Model of an ion on its second red and first blue sidebands with a Kerr term: which of two sectors lies lower

A doublet (σz = ±1, σ₊ = σ₋† = |↑⟩⟨↓|) couples to an untruncated oscillator a. In units of a's quantum,
H = a†a + σz + 0.5a†²a² + 0.1(a²σ₊ + a†²σ₋) + 0.8(a†σ₊ + aσ₋).
E₁ is the lowest energy among the states that H connects to |0,↓⟩ (no quanta), and E₂ the same for |1,↓⟩. Enclose E₂ − E₁.

Bounds, which may include a small safety margin, are rounded outwards (lower ones down, upper ones up), and pivots are rounded down. Gaps come from the printed numbers.

First sector. a²σ₊ annihilates |0,↓⟩, and a†σ₊ and a†²σ₋ alternately generate |0,↓⟩, |1,↑⟩, |3,↓⟩, |4,↑⟩, |6,↓⟩, …. In this chain d(n) = ⟨n|H|n⟩ and β(n) = ⟨n−1|H|n⟩², counting sites from 0.
|3j,↓⟩: d(2j) = 3j − 1 + 0.5(3j)(3j−1) = 4.5j² + 1.5j − 1, β(2j) = 0.01(3j)(3j−1).
|3j+1,↑⟩: d(2j+1) = (3j+1) + 1 + 0.5(3j+1)(3j) = 4.5j² + 4.5j + 2, β(2j+1) = 0.64(3j+1).
Thus d = −1, 2, 5, 11, 20, 29, 44, 56, … and β = 0, 0.64, 0.06, 2.56, 0.3, 4.48, 0.72, 6.4, ….

Second sector. a²σ₊ annihilates |1,↓⟩, and a†σ₊ and a†²σ₋ alternately generate |1,↓⟩, |2,↑⟩, |4,↓⟩, |5,↑⟩, |7,↓⟩, ….
|3j+1,↓⟩: d(2j) = (3j+1) − 1 + 0.5(3j+1)(3j) = 4.5j² + 4.5j, β(2j) = 0.01(3j+1)(3j).
|3j+2,↑⟩: d(2j+1) = (3j+2) + 1 + 0.5(3j+2)(3j+1) = 4.5j² + 7.5j + 4, β(2j+1) = 0.64(3j+2).
Thus d = 0, 4, 9, 16, 27, 37, 54, 67, … and β = 0, 1.28, 0.12, 3.2, 0.42, 5.12, 0.9, 7.04, ….

In the first sector, ψ = (20, −5) has Σψ² = 425 and Σdψ² = −400 + 50 = −350, and the links subtract 2(100√0.64) ≥ 160, so ⟨H⟩ ≤ (−350 − 160)/425 ≤ −1.2. For any weight q > 0, a link can lower the energy by at most qψ(n)² + (β/q)ψ(n−1)², by a completed square. So H ≥ diag R, with R(n) = d(n) − q(n) − β(n+1)/q(n+1) and q(0) = 0. In the second sector, q(2j) = 2(3j+1) and q(2j+1) = 3.2(3j+2) give, for n ≥ 1,
R(2j) = 4.5j² + 4.5j − 2(3j+1) − 0.2 = 4.5j² − 1.5j − 2.2,
R(2j+1) = 4.5j² + 7.5j + 4 − 3.2(3j+2) − 0.005(3j+3) = 4.5j² − 2.115j − 2.415.
Beyond site 3, R(n) ≥ R(5) = 11.355 ≥ x = −0.3, so there the pivots of H − x, eliminated inwards by p(n) = d(n) − x − β(n+1)/p(n+1), are at least q(n). From q(4) = 14, rounding down:
p(3): 16.3 − 0.42/14 → 16.27
p(2): 9.3 − 3.2/16.27 → 9.103
p(1): 4.3 − 0.12/9.103 → 4.286
p(0): 0.3 − 1.28/4.286 → 0.001
All are positive, so E₂ ≥ −0.3 > −1.2 ≥ E₁.

Conversely, for E₂, ψ = (20, −5) has Σψ² = 425 and Σdψ² = 100 = 100, and the links subtract 2(100√1.28) ≥ 226.27, so ⟨H⟩ ≤ (100 − 226.27)/425 ≤ −0.297. For E₁, q(2j) = 1.6(3j) and q(2j+1) = 2.5(3j+1) give
R(2j) = 4.5j² + 1.5j − 1 − 1.6(3j) − 0.256 = 4.5j² − 3.3j − 1.256,
R(2j+1) = 4.5j² + 4.5j + 2 − 2.5(3j+1) − 0.00625(3j+2) = 4.5j² − 3.01875j − 0.5125.
Beyond site 3, R(n) ≥ R(4) = 10.144 ≥ x = −1.202, and from q(4) = 9.6:
p(3): 12.202 − 0.3/9.6 → 12.17
p(2): 6.202 − 2.56/12.17 → 5.991
p(1): 3.202 − 0.06/5.991 → 3.191
p(0): 0.202 − 0.64/3.191 → 0.001
Hence 0.9 ≤ E₂ − E₁ ≤ −0.297 + 1.202 = 0.905.

With more digits, and the two gaps' sum relative to the splitting of about 0.902:
last site kept | E₁ | E₂ | both gaps/splitting | decided | time
1 | [−1.20074, −1.19999] | [−0.29881, −0.29782] | 0.0019 | yes | 7 ms
2 | [−1.200596, −1.200570] | [−0.298683, −0.298663] | 5.1e-5 | yes | 7 ms
3 | [−1.200590833, −1.200590779] | [−0.298681754, −0.298681718] | 1.0e-7 | yes | 7 ms
So 0.901909025 ≤ E₂ − E₁ ≤ 0.901909115 from the last row, against 1 without the coupling. The last row's upper states have ⟨a†a⟩ ≈ 0.0594 and ⟨σz⟩ ≈ −0.882, against ⟨a†a⟩ ≈ 1.07 and ⟨σz⟩ ≈ −0.870 (uncertified).

With the couplings scaled by λ:
λ | E₂ − E₁
0.25 | [0.993, 0.994]
0.5 | [0.973, 0.974]
0.75 | [0.942, 0.943]
1 | [0.901, 0.902]
1.25 | [0.852, 0.853]
1.5 | [0.796, 0.797]
2 | [0.670, 0.671]